Contact forces on a line: energy bounds for AABBC with masses 2 : 1 : 1

Particles on a continuous line, at zero total momentum, have H = Σpᵢ²/2mᵢ − Σgᵢⱼ δ(xᵢ − xⱼ), with ħ = 1, masses m_A = 2, m_B = 1 and m_C = 1, and couplings g_AA = 2, g_AB = 4, g_AC = 2, g_BB = 3 and g_BC = 2. Like particles are bosons. Bound the bottom E of the spectrum of AABBC, and test its stability.

Bounds given as decimals are rounded outwards (lower ones down, upper ones up), and decimal values of ε down. Percentages come from the printed numbers.

Pairs. If the kinetic energy is shared out as Σaᵢⱼpᵢⱼ², with pᵢⱼ conjugate to xᵢ − xⱼ, each attractive pair contributes at least −g²/4a. With μ the reduced mass, the naive a = 1/(8μ) drops the pairs' overall motion, and Hall and Post's a = (mᵢ + mⱼ)/(2μΣm) does not. Their optimized version also mixes spectators' momenta into each pᵢⱼ (particles are numbered alphabetically). Percentages are gaps to the best upper bound, relative to its size.
The attractive pairs AA, AB, AC, BB and BC get a = (1/8, 3/16, 3/16, 1/4, 1/4) and E ≥ −8 + 4 × (−64/3) + 2 × (−16/3) − 9 + 2 × (−4) = −121 (114%), or a = (2/7, 9/28, 9/28, 2/7, 2/7) and E ≥ −7/2 + 4 × (−112/9) + 2 × (−28/9) − 63/8 + 2 × (−7/2) = −595/8 (31%). With p₁₂ = (p₁ − p₂)/2, p₁₃ = (p₁ − p₃)/2 + (5/64)p₂ + (1/8)p₄ + (7/64)p₅, p₁₅ = (p₁ − p₅)/2 + (7/32)p₂ + (23/96)(p₃ + p₄), p₃₄ = (p₃ − p₄)/2 and p₃₅ = (p₃ − p₅)/2 + (8/55)(p₁ + p₂) + (3/22)p₄, the shares can be a = (0.18532, 0.38806, 0.24272, 0.32497, 0.25966), rounded down, and E ≥ −69.50 (23%).

Orderings. Cut space into the orderings of the particles, and split each contact's g into shares y and y′ for the two orderings that meet there. In one ordering, give the particles numbers u that step up by y from left to right. Completing the squares |∂ᵢΨ + 2mᵢuᵢΨ|², with Σmu shifted to 0, absorbs those shares and leaves the energy ε = −2[Σmu² − (Σmu)²/Σm], so E ≥ min ε. One choice is y = g/2. Another is Barta's, 2mᵢuᵢ = −∂ᵢ ln ψ for ψ = exp(−Σκᵢⱼ|xᵢ − xⱼ|) with κ = μg, and then ε is ψ's local energy. Mirror images are counted together.
Here κ = 2 (AA), 8/3 (AB), 4/3 (AC), 3/2 (BB) and 1 (BC).
ordering | ε for y = g/2 | 2mu from ψ | its ε
AABBC | −411/7 | −26/3, −14/3, 17/6, 35/6, 14/3 | −2021/36
AABCB | −48 | −26/3, −14/3, 17/6, 8/3, 47/6 | −2249/36
AACBB | −229/7 | −26/3, −14/3, 2/3, 29/6, 47/6 | −2405/36
ABABC | −636/7 | −26/3, −5/2, 2/3, 35/6, 14/3 | −599/12
ABACB | −68 | −26/3, −5/2, 2/3, 8/3, 47/6 | −225/4
ABBAC | −608/7 | −26/3, −5/2, 1/2, 6, 14/3 | −503/12
ABBCA | −68 | −26/3, −5/2, 1/2, 2, 26/3 | −1541/36
ABCAB | −412/7 | −26/3, −5/2, 0, 10/3, 47/6 | −1993/36
ABCBA | −76 | −26/3, −5/2, 0, 5/2, 26/3 | −1577/36
ACABB | −353/7 | −26/3, −2, −2, 29/6, 47/6 | −2309/36
ACBAB | −444/7 | −26/3, −2, −1/2, 10/3, 47/6 | −1957/36
BAABC | −48 | −47/6, −10/3, 2/3, 35/6, 14/3 | −2213/36
BAACB | −216/7 | −47/6, −10/3, 2/3, 8/3, 47/6 | −2441/36
BABAC | −572/7 | −47/6, −10/3, 1/2, 6, 14/3 | −1925/36
BACAB | −44 | −47/6, −10/3, 0, 10/3, 47/6 | −803/12
BBAAC | −307/7 | −47/6, −29/6, 2, 6, 14/3 | −253/4
Halving is limited by ABABC, where u = (0, 2, 4, 6, 7) and E ≥ −2[121 − 23²/7] = −636/7 (61%). Barta's choice is limited by BAACB, and gives E ≥ −2441/36 (20%).

Best shares. Maximizing min ε, with y + y′ ≥ g at each contact, is a convex problem, whose solution is rounded here. The last column compares its multipliers with the orderings' probabilities in the best one-term trial state, each rounded so that they add up to 1.
ordering | y | ε | probability
AABBC | 1, 2.451, 1.5, −0.161 | −56.79 | 0.073 / 0.079
AABCB | 1, 2.441, 0.13, 2.161 | −56.79 | 0.052 / 0.052
AACBB | 1, 1.311, 1.87, 1.5 | −56.80 | 0.046 / 0.043
ABABC | 1.247, 1.549, 2.455, −0.184 | −56.78 | 0.080 / 0.085
ABACB | 1.22, 1.559, 1.06, 2.184 | −56.79 | 0.057 / 0.057
ABBAC | 1.365, 1.5, 1.545, 0.783 | −56.79 | 0.070 / 0.078
ABBCA | 1.448, 1.5, 0.876, 1.217 | −56.77 | 0.037 / 0.041
ABCAB | 1.334, 1.205, 0.94, 2.581 | −56.80 | 0.050 / 0.047
ABCBA | 1.419, 1.124, 1.124, 1.419 | −56.79 | 0.018 / 0.019
ACABB | 1.091, 0.689, 2.504, 1.5 | −56.77 | 0.054 / 0.051
ACBAB | 1.164, 0.795, 1.496, 2.552 | −56.80 | 0.052 / 0.051
BAABC | 2.753, 1, 2.597, −0.22 | −56.79 | 0.107 / 0.106
BAACB | 2.78, 1, 1.113, 2.22 | −56.77 | 0.076 / 0.070
BABAC | 2.635, 1.375, 1.403, 0.836 | −56.79 | 0.096 / 0.096
BACAB | 2.666, 0.887, 0.887, 2.666 | −56.79 | 0.034 / 0.029
BBAAC | 1.5, 2.625, 1, 0.909 | −56.80 | 0.098 / 0.096
So E ≥ −56.80, and with six decimals in y, E ≥ −56.79 (0.35%, 0.1 s).

Upper bounds. The state exp(−Σ c × gap between neighbours) is continuous if each rate c depends only on the two groups that the gap separates, and an ordering then has weight Π1/c, as does its mirror image.
Barta's ψ has c = 26/3 (A|ABBC), 47/6 (B|AABC), 14/3 (C|AABB), 40/3 (AA|BBC), 67/6 (AB|ABC), 32/3 (AC|ABB), 38/3 (BB|AAC) and 21/2 (BC|AAB), and the weighted mean of its ε gives E ≤ −56.20. Rates (9.2, 7.4, 4.9, 13, 12, 11, 12, 10) give −56.27, and a sum of six such terms gives −56.59 (11 s).

Result. The same method bounds the fragments, whose energies are the break-up thresholds. For the whole cluster, −56.79 ≤ E ≤ −56.59. The thresholds obey E(AABB) ≥ −41.99, E(AABC) ≥ −25.73, E(ABBC) ≥ −25.10 and E(ABB) + E(AC) ≥ −18.16, and the rest are no lower than the last, so AABBC is stable by at least 14.